Bose–Hubbard model on the square lattice with diagonals at filling 2/3

Each site of the infinite square lattice with diagonals (both diagonals of every square are bonds) holds any number of bosons, n = b†b. A site has 4 side bonds and 4 diagonal bonds.
H = −Σ_side K_ij − ½ Σ_diagonal K_ij + Σ u_i, with K_ij = b_i†b_j + h.c. and u = 30n(n − 1).
Bound e, the lowest energy per site at mean density ⟨n⟩ = 2/3.

Bounds and percentage ranges are rounded outwards (lower ends down, upper ends up). Gaps and other percentages come from the printed numbers.

Anderson's bound writes H as a sum of overlapping cluster Hamiltonians h, each at least its lowest level. A chemical potential handles the density: replacing u by v = u − 3.69n shifts e by −2.46. Each h conserves N = Σ n, so small N can be diagonalized (levels at or near the minimum are rounded down, to certified floors). For the tail of large N, h is bounded by a sum of one-site floors, since ±K_ij ≤ n_i + n_j.
A side bond has h = −K₁₂ + (1/6)(v₁ + v₂). On |1, 1⟩, |2, 0⟩ (symmetrized) it is [−1.23, −2; −2, 8.77]. For N = 0…2 the lowest levels are 0, −1.6151, −1.6152. For whole n the floor is 5n² − 6.615n ≥ 8n − 9.615 on each end, so h ≥ 8N − 19.23, which is at least 4.77 from N = 3 on.
A diagonal bond has 1/2 times the h of a side bond.
So e ≥ 2.46 + 2 × (−1.6152) + 2 × (−0.8076) ≥ −2.386.

For the star of bonds around a site, let h be 0.49u − 0.85n at the centre, plus the mean of 0.35u − 0.38n − 2K over its 4 side neighbours, plus the mean of 0.16u − 0.1n − K over its 4 diagonal neighbours. For N = 0…11 the lowest levels are 0, −1.648, −2.129, −2.422, −2.599, −2.688, −2.6995, −2.623, −2.419, −1.902, 0.33, 2.657. For whole n the floor is 14.7n² − 18.55n ≥ 2n − 5.85 on the centre, 2.625n² − 3.22n ≥ 2n − 2.595 on each of 4 tips and 1.2n² − 1.475n ≥ 2n − 2.275 on each of 4 tips, so h ≥ 2N − 25.33, which is at least −1.33 from N = 12 on. The stars add up to H with u replaced by u − 1.33n, so e ≥ 133/150 − 2.6995 ≥ −1.813.

Trial states bound e from above. The best Gutzwiller product of one-site states that was found has probabilities P(0), P(1), … ≈ 0.337, 0.659, 0.004, <0.001, … with |⟨b⟩| = 0.54. From its unrounded amplitudes, on-site energy 0.229 and hopping −1.765 give e ≤ −1.536. Products of clusters of 2 sites, holding 1/4 of the side bonds, give −1.552. Those of 3 sites, holding 1/3 of the side bonds and 1/6 of the diagonal bonds, give −1.561. Those of 4 sites, holding 1/2 of the side bonds and 1/4 of the diagonal bonds, give −1.577.

In the table, a cluster's bonds first have equal weights within a class, each with its share of its ends. Then each u, n and bond gets its own weight. The chemical potential is optimized for every entry. Sectors up to the listed N are certified one by one, on symmetric states, which hold the lowest level by Perron–Frobenius. A star's rim is the bonds among its tips. A 4-clique is four mutually bonded sites, and also counts as two triangles on one bond. Gaps from the reweighted bounds to −1.577 are relative to T = 1.81, the size of the hopping energy in the cluster product.
clusters | sites | N ≤ | states in the largest sector | e ≥ (equal) | e ≥ (reweighted) | gap | seconds
bonds | 2, 2 | 24 | 13 | −2.386 | −2.386 | 45% | 0.2
triangles | 3 | 5 | 12 | −2.358 | −2.358 | 43% | 0.05
4-cliques | 4 | 7 | 20 | −1.995 | −1.995 | 23% | 0.04
two triangles on one bond | 4, 4, 4 | 7 | 70 | −2.014 | −1.995 | 23% | 0.4
stars | 9 | 13 | 3047 | −1.814 | −1.813 | 13% | 0.9
stars with their rims | 9 | 13 | 26284 | −1.814 | −1.796 | 12% | 7

Once averaged over the lattice's symmetries, a state has the same ⟨n⟩, ⟨u⟩ and ⟨K⟩ throughout each class, and reweighting exploits that. The optimum of the equally weighted stars with their rims has these uncertified averages:
part | averages | its best share of the class's u or K
α: 1 site of degree 8 | ⟨n⟩ = 0.67, ⟨u⟩ = 0.273 | 0.34
β: 4 sites of degree 5 | ⟨n⟩ = 0.66, ⟨u⟩ = 0.280 | 0.44
γ: 4 sites of degree 3 | ⟨n⟩ = 0.67, ⟨u⟩ = 0.285 | 0.22
4 side bonds α–β | ⟨K⟩ = 0.67 | 0.68
4 diagonal bonds α–γ | ⟨K⟩ = 0.67 | 0.70
4 diagonal bonds β–β | ⟨K⟩ = 0.67 | 0.30
8 side bonds β–γ | ⟨K⟩ = 0.73 | 0.32
After reweighting, ⟨u⟩ = 0.277 on sites, ⟨K⟩ = 0.70 on side bonds and ⟨K⟩ = 0.67 on diagonal bonds. Leaving the weights of n, of u or of the bonds unoptimized gives −1.801, −1.807 or −1.814. With all weights free, also making equivalent sites agree on every P(n) up to n = 4 adds nothing visible. At the reweighted optimum (−1.796) the 9-site cluster has N = 6, and P(n) ≈ 0.338, 0.657, 0.005, <0.001, … on a site of degree 8, against 0.337, 0.659, 0.004, <0.001, … in the cluster product. Thus −1.796 ≤ e ≤ −1.577, and the Gutzwiller bound is too high by 2.2% to 15% of T.

With the hopping scaled by s, using reweighted stars:
s | e ≥ | Gutzwiller e ≤ | its largest |⟨b⟩|
1/4 | −0.399 | −0.344 | 0.49
1/2 | −0.836 | −0.714 | 0.50
3/4 | −1.308 | −1.110 | 0.52
5/4 | −2.350 | −1.993 | 0.56
3/2 | −2.919 | −2.484 | 0.58
2 | −4.147 | −3.570 | 0.62
As e is concave in s, the true hopping energy at s = 1 is at least (−4.147 + 1.577)/1 = −2.57 and at most (−1.577 + 0.399)/0.75 < −1.570.